Positive kernels for the spin-½ chain with Ising couplings (3/4)^(r − 1) and short-range XX bonds

Each site n ∈ ℤ has a spin Sₙ of length ½ (ħ = 1), and

H = Σₙ Σᵣ J(r) SᶻₙSᶻₙ₊ᵣ + Σₙ [0.5 (SˣₙSˣₙ₊₁ + SʸₙSʸₙ₊₁)],

with J(r) = (3/4)^(r − 1) for every r ≥ 1. Bound the ground-state energy per site, e, with no cut-off on the range.

Bounds are rounded outwards (lower ones down, upper ones up), and each term of a lower bound, such as the self-energy, is rounded down. Gaps and percentages come from the printed numbers.

For a block of ℓ adjacent spins with total spin T, let Q(ℓ) = (Tᶻ)² ≥ 0. Summed over positions, it holds each pair at distance r < ℓ with weight 2(ℓ − r), and each (Sᶻₙ)² with weight ℓ. Since J = 1, 3/4, 9/16, 27/64, 81/256, 243/1024, … is convex, the numbers a(ℓ) = [J(ℓ − 1) − 2J(ℓ) + J(ℓ + 1)]/2 are positive: a(4) = 9/512, a(5) = 27/2048, a(6) = 81/8192, a(7) ≈ 0.00742, …. Per site, the sum of a(ℓ)Q(ℓ) over ℓ ≥ 4 is ½G(0) (Sᶻₙ)² + Σᵣ G(r) SᶻₙSᶻₙ₊ᵣ, where G equals J for r ≥ 3 and continues inwards along a straight line, G(2) = 45/64, G(1) = 27/32 and G(0) = 63/64. G is called a positive kernel because this operator is nonnegative. Odd blocks have half-integer spin and Q ≥ 1/4, so it is even at least (1/4)[a(5) + a(7) + …] ≥ 0.0075.

Taking that operator out of H leaves J − G = 5/32 at r = 1 and 3/64 at r = 2, the short-range terms, and the self-energy −(63/128) (Sᶻₙ)² = −63/512. Apart from that constant, this is the sum of the translates of

K = (5/64) (Sᶻ₁Sᶻ₂ + Sᶻ₂Sᶻ₃) + (3/64) Sᶻ₁Sᶻ₃ + (1/4) (Sˣ₁Sˣ₂ + Sʸ₁Sʸ₂ + Sˣ₂Sˣ₃ + Sʸ₂Sʸ₃),

and so at least K's lowest level per site. The sectors of K begin at −(5 + 6√57)/256 ≈ −0.1965 for total Sᶻ = ±½ (3 states) and 13/256 ≈ 0.051 for ±3/2 (1). So e ≥ −0.1965 − 0.1231 + 0.0075 = −0.3121.

A matrix-product state of bond dimension 24, with blocks of over 49 spins bounded piecewise by Cauchy–Schwarz, gives e ≤ −0.274. It has ⟨Q(4)⟩ = 0.29, ⟨Q(5)⟩ = 0.31, ⟨Q(6)⟩ = 0.30, ⟨Q(7)⟩ = 0.32 and ⟨Q(12)⟩ = 0.33. Its Σ a(ℓ)[⟨Q(ℓ)⟩ − min Q(ℓ)] over 4 ≤ ℓ ≤ 49 is 0.0143, which is 38% of the gap from −0.274 down to −0.3121.

Using only blocks with ℓ ≥ 6 gives G(0), …, G(4) ≈ 0.7119, 0.6328, 0.5537, 0.4746, 0.3955, so J − G ≈ 0.3672, 0.1963, 0.0879, 0.0264. Sharing each remaining term unevenly among its copies on five spins gives

K = 0.02 Sᶻ₁Sᶻ₂ + 0.1636 Sᶻ₂Sᶻ₃ + 0.1636 Sᶻ₃Sᶻ₄ + 0.02 Sᶻ₄Sᶻ₅ + 0.04 Sᶻ₁Sᶻ₃ + 0.1163 Sᶻ₂Sᶻ₄ + 0.04 Sᶻ₃Sᶻ₅ + 0.04395 Sᶻ₁Sᶻ₄ + 0.04395 Sᶻ₂Sᶻ₅ + 0.0264 Sᶻ₁Sᶻ₅ + 0.12 (Sˣ₁Sˣ₂ + Sʸ₁Sʸ₂) + 0.13 (Sˣ₂Sˣ₃ + Sʸ₂Sʸ₃) + 0.13 (Sˣ₃Sˣ₄ + Sʸ₃Sʸ₄) + 0.12 (Sˣ₄Sˣ₅ + Sʸ₄Sʸ₅).

The sectors of K begin at −0.21075 for total Sᶻ = ±½, −0.119 for ±3/2 and 0.16945 for ±5/2. So e ≥ −0.2108 − 0.0890 (self-energy) + 0.0042 (odd blocks) − 0.0001 (rounding of the couplings) = −0.2957.

Below, couplings that fit in a cluster are bounded by minimizing over density matrices with equal left and right marginals. The longer ones are each set to their least value, −0.25 J(r), or absorbed in a kernel that equals J at those distances. It is the straight line, or an optimized one that may hold any squares of weighted sums of 25 adjacent spins and reweight the odd blocks. A gap is the distance to −0.274 as a fraction of |e| ≈ 0.274.

spins | ΣJ beyond the cluster | bond by bond | gap | straight line | gap | optimized | gap | its time
3 | 2.3 | −0.87501 | 219% | −0.312 | 14% | −0.309 | 13% | 0.1 s
4 | 1.7 | −0.795 | 190% | −0.312 | 14% | −0.309 | 13% | 0.2 s
5 | 1.3 | −0.621 | 127% | −0.2955 | 7.8% | −0.293 | 6.9% | 0.2 s
6 | 0.95 | −0.567 | 107% | −0.2955 | 7.8% | −0.293 | 6.9% | 0.3 s
7 | 0.71 | −0.471 | 72% | −0.288 | 5.1% | −0.286 | 4.4% | 0.4 s
8 | 0.53 | −0.441 | 61% | −0.288 | 5.1% | −0.286 | 4.4% | 3 s

Altogether −0.286 ≤ e ≤ −0.274. The lower bound comes from the table's optimized entry for seven spins, by a separate certificate that is not printed. On eight spins the optimized kernel leaves a gap of 0.012, 14 times smaller than the 0.167 from bounding far bonds one by one. The kernels there, and the uncertified means of SᶻₙSᶻₙ₊ᵣ, are:

r | J | straight-line G | optimized G | mean with the optimized G | in the trial state
0 | – | 0.40 | 0.43 | – | –
1 | 1.0 | 0.37 | 0.41 | −0.123 | −0.122
2 | 0.75 | 0.33 | 0.39 | 0.017 | 0.017
3 | 0.56 | 0.30 | 0.35 | −0.027 | −0.023
4 | 0.42 | 0.27 | 0.31 | 0.017 | 0.014
5 | 0.32 | 0.23 | 0.27 | −0.027 | −0.015
6 | 0.24 | 0.20 | 0.22 | 0.017 | 0.012
7 | 0.18 | 0.17 | 0.18 | −0.123 | −0.012